BH₃⁷⁺ as an even chain: a lower bound from the local energy of a combination of Slater functions

An electron moves around these fixed nuclei, with positions (x, y, z) in bohr:
  1: charge 5 at (0, 0, −0.028)
  2: charge 1 at (0, 0, 0.572)
  3: charge 1 at (0, 0, 1.172)
  4: charge 1 at (0, 0, 1.772)
E is the ground-state energy. In atomic units, without the constant repulsion between the nuclei, H = −∇²/2 + V, where V is the sum over the nuclei of −(charge)/(distance from the nucleus). Write Δ for ∇².
A variational calculation with many Gaussians gives E ≈ −15.594 (computed). The task is to prove a lower bound without a basis set.

Terms that are alike share a coefficient, and are written as sums:
  Σ is over all the nuclei
  Σ_A is over nucleus 1
  Σ_B is over nucleus 2
  Σ_C is over nucleus 3
  Σ_D is over nucleus 4
  Σ_K is over the pair (1, 2), 0.60 apart
  Σ_M is over the pair (3, 4), 0.60 apart
Inside a sum, a is the electron's distance from the first nucleus and b from the second. So |∇a| = 1 and Δa = 2/a, and c = ∇a·∇b is the cosine of the angle between the directions to the two nuclei. Also r² = x² + y² + z².

For a positive function P, which may have cusps but no kink across a surface, the local energy of φ = P is
  W = Hφ/φ = V − ΔP/(2P).
For any state ψ, integration by parts gives ⟨ψ|H − W|ψ⟩ = ∫|∇ψ − ψ∇φ/φ|²/2 ≥ 0, so E ≥ inf W (Barta's inequality). If P is a linear combination of fixed functions, W ≥ a given bound is one linear constraint on the coefficients for each point, so the best bound comes from linear programs, and needs no integrals. Only a few constraints are active. Adding a multiple of f to P changes W at the rate ((V − W)f − Δf/2)/P. The sum of these rates, weighted by the active constraints' Lagrange multipliers, is the rate at which the best bound starts to change, so it gives the coefficient's sign. The exception is an f that outgrows P far away, as a negative coefficient would then make P negative. Limits are for ε → 0⁺. Where W diverges, the constraint is that its leading coefficient is not negative, and the rates are those of that coefficient. The rates use the printed coefficients. Multipliers and optimized values are only computed. The multipliers add up to 1, apart from those where W diverges, and negligible ones are left out. “Proved” means that P > 0 and W ≥ the bound were verified for all configurations by interval arithmetic on boxes, with 1/r as a coordinate far away, and with each pole bounded through its coefficient. Proved bounds are rounded down, and the gaps and their percentages come from the bounds and E as printed.

Far away, W tends to −k²/2 if P falls off as exp(−kr), so the bound can only approach E if k ≤ √(−2E) ≈ 5.58. Start with equal orbitals on all the nuclei, P = Σ(exp(−4.8a)). At a nucleus, W has a pole with coefficient 4.8/P minus the charge. For one nucleus of each kind:
  nucleus 1: P ≈ 1.059, coefficient −0.467
  nucleus 2: P ≈ 1.115, coefficient 3.305
  nucleus 3: P ≈ 1.115, coefficient 3.305
  nucleus 4: P ≈ 1.059, coefficient 3.533
A negative pole leaves W unbounded below, so this gives no bound.

Each new term comes from a scan of simple ones, with exponents and constants sized from the variational calculation. Every candidate in turn is added, with all the coefficients roughly optimized, and is set aside if that fails or makes them very large. One of the rest is picked by how close its bound comes to the computed E, with a penalty for a long formula. The other candidates shown are sampled afterwards, favouring those that gain, but leaving out any that beat it or nearly tie. Pairs of the candidates shown are tried too, though some may be skipped. A pair is kept only if it looks clearly better than those tried that include the term picked and have no tiny coefficient. The search also tries dropping a term that it added earlier. These tries are reported only when they are adopted.

Round 1. About 110 candidates are tried for a term βf, including these:
  f = Σ_D(a exp(−6a)), Δf = Σ_D((2/a − 24 + 36a) exp(−6a)).
  f = Σ_A(exp(−15a)), Δf = Σ_A((225 − 30/a) exp(−15a)).
  f = Σ_D(a exp(−15a)), Δf = Σ_D((2/a − 60 + 225a) exp(−15a)).
  f = Σ_A(exp(−6a)), Δf = Σ_A((36 − 12/a) exp(−6a)).
With all the coefficients optimized again:
  f | best β | bound
  Σ_D(a exp(−6a)) | no bound
  Σ_A(exp(−15a)) | 0.13 | −22.0
  Σ_D(a exp(−15a)) | no bound
  Σ_A(exp(−6a)) | 2.8 | −18.9
Keep Σ_A(exp(−6a)), so that P = Σ(exp(−4.8a)) + β Σ_A(exp(−6a)).
With β = 3, E ≥ −18.9 is proved, which leaves a gap of 3.3 to the computed E.
At the optimum, the active constraint is:
  (1) (0, 0, 0.24), 0.27 from nucleus 1: multiplier 1

Round 2. About 110 candidates are tried for a term γf, including these:
  f = Σ_K(exp(−3.84a − 0.96b)), Δf = Σ_K((−7.68/a − 1.92/b + 0.9216(17 + 8c)) exp(−3.84a − 0.96b)).
  f = Σ_B(exp(−6a)), Δf = Σ_B((36 − 12/a) exp(−6a)).
  f = Σ_C(a² exp(−4.8a)), Δf = Σ_C((6 − 28.8a + 23.04a²) exp(−4.8a)). It outgrows P far away, so γ ≥ 0.
  f = Σ_K((a − b) exp(−4.8a)), Δf = Σ_K((2/a − 2/b − 19.2 + 9.6b/a + 23.04a − 23.04b + 9.6c) exp(−4.8a)).
  f = Σ_K((a − b)² exp(−2.4a − 2.4b)), Δf = Σ_K((4(a − b)/a − 4.8(a − b)²/a − 4(a − b)/b − 4.8(a − b)²/b + 4(1 − c) + 11.52(1 + c)(a − b)²) exp(−2.4a − 2.4b)).
  f = r² exp(−4.8√(0.05 + r²)), Δf = (6 + 23.04r⁴/(0.05 + r²) + 4.8r⁴/((0.05 + r²)√(0.05 + r²)) − 33.6r²/√(0.05 + r²)) exp(−4.8√(0.05 + r²)). It outgrows P far away, so γ ≥ 0.
  f = Σ_D(exp(−4.8a)/(1 + a)), Δf = Σ_D((−9.6/(a(1 + a)) + 23.04/(1 + a) − 2/(a(1 + a)²) + 9.6/(1 + a)² + 2/(1 + a)³) exp(−4.8a)).
With all the coefficients optimized again:
  f | rate at (1) | best γ | bound
  Σ_K(exp(−3.84a − 0.96b)) | 2.0 | 2.1 | −16.4
  Σ_B(exp(−6a)) | −0.55 | −0.73 | −18.1
  Σ_C(a² exp(−4.8a)) | −0.037 | no gain (meaning under about 1% of what is left to gain)
  Σ_K((a − b) exp(−4.8a)) | 2.2 | 0.64 | −17.1
  Σ_K((a − b)² exp(−2.4a − 2.4b)) | −0.84 | −3.3 | −17.3
  r² exp(−4.8√(0.05 + r²)) | −0.17 | no gain
  Σ_D(exp(−4.8a)/(1 + a)) | −0.0034 | no gain
Keep Σ_K(exp(−3.84a − 0.96b)), so that P = Σ(exp(−4.8a)) + β Σ_A(exp(−6a)) + γ Σ_K(exp(−3.84a − 0.96b)).
With γ = 2 and β = 2.7, E ≥ −16.42 is proved, which leaves a gap of 0.83.
At the optimum, the active constraint is:
  (1) (0.21, 0, −0.12), 0.23 from nucleus 1: multiplier 1

Round 3. About 110 candidates are tried for a term δf, including these:
  f = z² exp(−6√(0.05 + r²)), Δf = (2 + 36r²z²/(0.05 + r²) + 6r²z²/((0.05 + r²)√(0.05 + r²)) − 42z²/√(0.05 + r²)) exp(−6√(0.05 + r²)).
  f = Σ_B(exp(−4.8a)/(1 + a)), Δf = Σ_B((−9.6/(a(1 + a)) + 23.04/(1 + a) − 2/(a(1 + a)²) + 9.6/(1 + a)² + 2/(1 + a)³) exp(−4.8a)).
  f = Σ_B(exp(−4.8a)), Δf = Σ_B((23.04 − 9.6/a) exp(−4.8a)).
  f = Σ_A(a exp(−6a)), Δf = Σ_A((2/a − 24 + 36a) exp(−6a)).
  f = z² exp(−6√(0.2 + r²)), Δf = (2 + 36r²z²/(0.2 + r²) + 6r²z²/((0.2 + r²)√(0.2 + r²)) − 42z²/√(0.2 + r²)) exp(−6√(0.2 + r²)).
With all the coefficients optimized again:
  f | rate at (1) | best δ | bound
  z² exp(−6√(0.05 + r²)) | −0.039 | no gain
  Σ_B(exp(−4.8a)/(1 + a)) | −0.19 | −0.76 | −16.22
  Σ_B(exp(−4.8a)) | −0.28 | −0.89 | −16.01
  Σ_A(a exp(−6a)) | 0.29 | 12 | −15.81
  z² exp(−6√(0.2 + r²)) | −0.019 | no gain
Keep Σ_A(a exp(−6a)), so that P = Σ(exp(−4.8a)) + β Σ_A(exp(−6a)) + γ Σ_K(exp(−3.84a − 0.96b)) + δ Σ_A(a exp(−6a)).
With δ = 12, γ = 9 and β = 18.6, E ≥ −15.82 is proved, which leaves a gap of 0.23.
At the optimum, the active constraints are:
  (1) (0.37, 0, 0.34), 0.44 from nucleus 2: multiplier 0.52
  (2) (0, 0, −0.16), 0.13 from nucleus 1: multiplier 0.48

Round 4. So far k = 4.8. Try other values in P = Σ(exp(−ka)) + β Σ_A(exp(−6a)) + γ Σ_K(exp(−0.8ka − 0.2kb)) + δ Σ_A(a exp(−6a)), optimizing the coefficients for each:
  k = 4: set aside (meaning that the optimization failed, or made a coefficient far larger)
  k = 4.4: set aside
  k = 4.8: −15.806
  k = 5.2: set aside
  k = 5.5: −16.809
So k stays at 4.8.

Round 5. About 110 candidates are tried for a term ηf, including these:
  f = Σ_B(exp(−6a)).
  f = Σ_M((a + b)² exp(−2.4a − 2.4b)), Δf = Σ_M((4(a + b)/a − 4.8(a + b)²/a + 4(a + b)/b − 4.8(a + b)²/b + 4(1 + c) − 19.2(1 + c)(a + b) + 11.52(1 + c)(a + b)²) exp(−2.4a − 2.4b)). It outgrows P far away, so η ≥ 0.
  f = Σ_K((a − b) exp(−4.8a)).
  f = Σ_D(a³ exp(−4.8a)), Δf = Σ_D((12a − 38.4a² + 23.04a³) exp(−4.8a)). It outgrows P far away, so η ≥ 0.
  f = Σ_M(a exp(−4.8b)), Δf = Σ_M((2/a − 9.6a/b + 23.04a − 9.6c) exp(−4.8b)). It outgrows P far away, so η ≥ 0.
  f = Σ_M(exp(−3.84a − 0.96b)), Δf = Σ_M((−7.68/a − 1.92/b + 0.9216(17 + 8c)) exp(−3.84a − 0.96b)).
  f = z exp(−4.8√(0.2 + r²))/(0.2 + r²), Δf = (−24z/((0.2 + r²)√(0.2 + r²)) − 10z/(0.2 + r²)² + 23.04r²z/(0.2 + r²)² + 24r²z/((0.2 + r²)²√(0.2 + r²)) + 8r²z/(0.2 + r²)³) exp(−4.8√(0.2 + r²)).
With all the coefficients optimized again:
  f | rates at (1), (2) | weighted sum | best η | bound
  Σ_B(exp(−6a)) | −0.073, −0.034 | −0.054 | −0.64 | −15.763
  Σ_M((a + b)² exp(−2.4a − 2.4b)) | 0.0069, −0.0097 | −0.0011 | no gain
  Σ_K((a − b) exp(−4.8a)) | 0.16, −0.27 | −0.046 | −3.8 | −15.722
  Σ_D(a³ exp(−4.8a)) | 0.0011, −0.0015 | −0.00015 | no gain
  Σ_M(a exp(−4.8b)) | −0.00076, −0.00031 | −0.00054 | no gain
  Σ_M(exp(−3.84a − 0.96b)) | −0.015, −0.0025 | −0.009 | −0.94 | −15.798
  z exp(−4.8√(0.2 + r²))/(0.2 + r²) | 0.14, −0.097 | 0.026 | 0.38 | −15.797
Keep Σ_K((a − b) exp(−4.8a)), so that P = Σ(exp(−4.8a)) + β Σ_A(exp(−6a)) + γ Σ_K(exp(−3.84a − 0.96b)) + δ Σ_A(a exp(−6a)) + η Σ_K((a − b) exp(−4.8a)).
With η = −4, δ = 17, γ = 20 and β = 27.5, E ≥ −15.725 is proved, which leaves a gap of 0.13.
At the optimum, the active constraints are:
  (1) (0.18, 0, −0.03), 0.18 from nucleus 1: multiplier 0.62
  (2) (0.35, 0, 0.42), 0.38 from nucleus 2: multiplier 0.31
  (3) (0, 0, −0.1), 0.072 from nucleus 1: multiplier 0.07

Round 6. About 110 candidates are tried for a term ζf, including these:
  f = z exp(−6√(0.2 + r²)), Δf = (36r²z/(0.2 + r²) + 6r²z/((0.2 + r²)√(0.2 + r²)) − 30z/√(0.2 + r²)) exp(−6√(0.2 + r²)).
  f = Σ_K(b exp(−4.8a)), Δf = Σ_K((2/b − 9.6b/a + 23.04b − 9.6c) exp(−4.8a)). It outgrows P far away, so ζ ≥ 0.
  f = Σ_B(exp(−6a)).
  f = Σ_K(exp(−4.8a − 2.4b)), Δf = Σ_K((−9.6/a − 4.8/b + 5.76(5 + 4c)) exp(−4.8a − 2.4b)).
With all the coefficients optimized again:
  f | rates at (1), (2), (3) | weighted sum | best ζ | bound
  z exp(−6√(0.2 + r²)) | −0.0012, 0.021, 0.0055 | 0.0062 | 13 | −15.671
  Σ_K(b exp(−4.8a)) | −0.0021, −0.037, 0.058 | −0.0087 | no gain
  Σ_B(exp(−6a)) | −0.032, 0.0036, −0.040 | −0.022 | −0.57 | −15.706
  Σ_K(exp(−4.8a − 2.4b)) | −0.013, −0.0015, −0.059 | −0.013 | −2.6 | −15.703
Keep z exp(−6√(0.2 + r²)), so that P = Σ(exp(−4.8a)) + β Σ_A(exp(−6a)) + γ Σ_K(exp(−3.84a − 0.96b)) + δ Σ_A(a exp(−6a)) + η Σ_K((a − b) exp(−4.8a)) + ζz exp(−6√(0.2 + r²)).
With ζ = 13, η = −4.2, δ = 21, γ = 18.3 and β = 29.62, E ≥ −15.672 is proved, which leaves a gap of 0.078.

So far, P = Σ(exp(−4.8a)) + 29.62 Σ_A(exp(−6a)) + 18.3 Σ_K(exp(−3.84a − 0.96b)) + 21 Σ_A(a exp(−6a)) − 4.2 Σ_K((a − b) exp(−4.8a)) + 13z exp(−6√(0.2 + r²))
gives E ≥ −15.672. The gap is 0.50% of the binding energy, −E.

The search went further. Those steps are left out, as each gained little or was not proved, but they did lead to a better bound. The best one proved is E ≥ −15.662, which leaves a gap of 0.068, and comes from
  P = Σ(exp(−4.8a)) + 47.25 Σ_A(exp(−6a)) + 29.1 Σ_K(exp(−3.84a − 0.96b)) + 34 Σ_A(a exp(−6a)) − 7 Σ_K((a − b) exp(−4.8a)) + 20z exp(−6√(0.2 + r²)) + 1.4 Σ_B(a exp(−6a)).